Stark shift of 3-chloropyrrole at 40 kV/cm

Treat 3-chloropyrrole (SMILES Clc1cc[nH]c1) as a rigid rotor with principal axes a, b and c, ignoring nuclear spin. Its calculated dipole (B3LYP/def2-SVPD) is 3.33 D along the a axis and 1.05 D along the b axis. With no angular momentum about the field, a state is a function of the field's direction n = (x, y, z) in the frame (a, b, c). In GHz, with its rounded rotational constants, a coupling of 0.5034 per D·kV/cm and L = −i n×∇ on the unit sphere,

H = 9.01 L_x² + 2 L_y² + 1.64 L_z² − 67.1x − 21.1y.

Bound its lowest eigenvalue E, and how well 40 kV/cm orients the dipole. All claims are about this model, not about experiment.

Bounds, including derived ones and any figure marked "at least", are rounded outwards (lower ones down, upper ones up), and the field term's minimum is rounded down. Gaps and percentages come from the printed bounds.

The field term alone gives E ≥ −70.3394. To use the kinetic energy, take Barta's bound E ≥ min Hψ/ψ with ψ = exp(k·n). The linear part of this local energy is (3.64k_x − 67.1)x + (10.65k_y − 21.1)y, when k_z = 0, and the rest is −9.01(n×k)_x² − 2(n×k)_y² − 1.64(n×k)_z². Cancelling the linear part, with k ≈ (18.4, 1.98, 0), proves E ≥ −715, worse than before. The better choice k = (3.6, 0.8, 0) has

Hψ/ψ ≈ −53.996x − 12.58y − 1.05x² + 9.446xy − 21.254y² − 31.686z².

Add 31.69(x² + y² + z² − 1), which is zero, and complete the squares:

30.64(x + 0.1541y − 0.8811)² + 9.708(y − 0.2192)² + 0.0036z² − 55.945.

Done in exact fractions, this gives E ≥ −55.95.

From above, k = (4.1, 0.9, 0) has |⟨n⟩| = coth 2|k| − 1/(2|k|) = 0.8808849, with |k| = 4.197618, and energy (0.8808849/4.197618)(1.82·4.1² + 5.325·0.9² − 67.1·4.1 − 21.1·0.9). Hence E ≤ −54.392.

For a convergent ladder, keep the spherical harmonics up to J, and within the rest replace the field term by its minimum, about −70.3394. That lowers H and leaves only shell J + 1 coupled; higher shells lie above 1.64(J + 2)(J + 3) − 70.3394. At J = 0 the coupled levels solve E = −67.1²/[3(−66.70 − E)] − 21.1²/[3(−59.69 − E)], the rest of shell 1 lies at −59.33, and the bound is the least of all these.

J | lower | Ritz (upper) | gap/|E| | time
0 | −86 | 0 | 158% | 5 ms
1 | −80 | −38 | 77% | 4 ms
2 | −70 | −49 | 39% | 5 ms
3 | −59.3 | −53.4 | 11% | 6 ms
4 | −54.79 | −54.27 | 0.96% | 10 ms
5 | −54.451 | −54.416 | 0.064% | 9 ms
6 | −54.4326 | −54.4307 | 0.0035% | 10 ms
7 | −54.431812 | −54.431743 | 0.00013% | 20 ms
8 | −54.431788 | −54.431785 | 5.5×10⁻⁶% | 20 ms

So the exponentials miss E by 2.8% from below and 0.073% from above, and the ladder passes them at J = 4 and J = 5. Second-order perturbation theory, −(67.1²/3.64 + 21.1²/10.65)/3 = −426, is too low by at least 370. Harmonic libration about the field, with quanta 15.19 and 19.24, gives half their sum less 70.3394, or −53.12, too high by at least 1.3. Taken alone, the dipole along a gives [−52.403, −52.402] and the dipole along b gives [−9.1862, −9.1861]; their sum is too low by at least 7.1.

E is concave in the field, and its slope against the relative field is −√(67.1² + 21.1²)⟨cos⟩, for the angle between dipole and field. At 39.6 and 40.4 kV/cm it is at least −53.81447 and −55.04954, against at most −54.43178 midway. So (−53.81447 + 54.43178)/0.01 ≤ √(67.1² + 21.1²)⟨cos⟩ ≤ (−54.43178 + 55.04954)/0.01, and for 3-chloropyrrole ⟨cos⟩ lies in [0.87761, 0.87826]. The last Ritz state has ⟨n⟩ = (0.86, 0.192, 0), uncertified, for a dipole along (0.954, 0.3, 0). The next eigenvalue of this H, 3.64 above E without a field, lies in [−34.06351, −34.06341] by the last row's matrices, which is 20.3682 to 20.3684 above it.

Gaps and ratios use the printed bounds unless stated. Intermediate decimals and uncertified values are each rounded from full precision, but the libration estimate uses the printed ones. The comparisons with E use the table's best bounds, which are tighter than the worked exponentials'.